A one-dimensional cluster A₃B with contact forces

The real line holds three bosons A of mass 1 and one particle B of mass 3. H = Σpᵢ²/2mᵢ + Σgᵢⱼδ(xᵢ − xⱼ) over six pairs (ħ = 1), where g(AA) = 0 and g(AB) = −1. Is A₃B stable, and where is the bottom E of its spectrum?

Decimal bounds, including those on the margin of stability, are rounded outwards (lower ones down, upper ones up). Percentages come from the printed bounds.

A pair of reduced mass μ has the cusp exp(−κ|x|), with κ = −μg: κ(AA) = 0 × 1/2 = 0 and κ(AB) = 1 × 3/4 = 3/4. So AB is bound at −½ × 3/4 × 1 = −3/8.

Hall–Post: the internal kinetic energy is the sum of the pairs' relative ones with weights (mᵢ + mⱼ)/6, and each weight divides that pair's energy. That gives E ≥ −3 × (3/8)/(2/3) = −27/16 = −1.6875.

Barta: E is at least the least Hψ/ψ of any positive ψ. The product ψ of the six cusps cancels every δ, and decays in each gap at the rate a = Σκ of the pairs spanning it. With vᵢ = −∂ᵢ ln ψ/mᵢ, the two orderings up to reflection have
ordering | a | v | Hψ/ψ = −Σ½mv² | probability
AAAB | 3/4, 3/2, 9/4 | −3/4, −3/4, −3/4, 3/4 | −9/32 − 9/32 − 9/32 − 27/32 = −27/16 | 1/4
AABA | 3/4, 3/2, 3/4 | −3/4, −3/4, 1/4, 3/4 | −9/32 − 9/32 − 3/32 − 9/32 = −15/16 | 3/4
The least value, in AAAB, proves E ≥ −27/16 = −1.6875. The probabilities go as 1/Πa, and averaging gives E ≤ −9/8 = −1.1250.

The v need not be a gradient. Squaring ∂ᵢ + mᵢvᵢ proves E ≥ −max Σ½mv² whenever the separation speeds of two neighbours, before and after their exchange, add up to at least −2g: 0 for AA and 2 for AB. The optimum rounds to this, with v reversed and negated in mirror images.
ordering | v | Σ½mv²
AAAB | −0.62, −0.62, −0.62, 0.62 | 1.1532
AABA | −0.79, −0.79, 0.21, 0.97 | 1.1607
In AABA, for instance, AA has 2 × 0 = 0, AB has 1 + 1 = 2 with ABAA and BA has 0.76 + 1.24 = 2 with AAAB. Hence E ≥ −1.1607.

For an upper bound, let the rate in a gap depend freely on the two groups that it separates: a = 0.82 for A–A₂B, 2.1 for B–A₃ and 1.5 for A₂–AB.
ordering | probability | v | Σ½mv² | contacts Σga
AAAB | 0.2808 | −0.82, −0.68, −0.6, 0.7 | 1.482 | −2.1
AABA | 0.7192 | −0.82, −0.68, 17/75, 0.82 | 0.9807 | −1.5 − 0.82 = −2.32
The unrounded entries give E ≤ −1.1366, and sums of 3, 8 and 24 such functions, with identical particles told apart and then symmetrized, give −1.1424, −1.1445 and −1.1450 (0.60 s).

Against E ≤ −1.1450, relative gaps are 47% for Hall–Post, 47% for Barta and 1.2% for the unrounded v, whose bound is −1.1582 (5 ms). Uncertified, the optimum's multipliers (and the trial state) give probability 0.659 (0.695) to AABA and 0.341 (0.305) to AAAB, while ⟨δ⟩ is 0.39 (0.41) for AA and 0.77 (0.76) for AB.

The same bound on the fragments gives thresholds of at least −0.7621 for A + A₂B, −3/8 for A₂ + AB and 0 for B + A₃. So A₃B is stable, by at least 0.3829, or about 33% of |E|.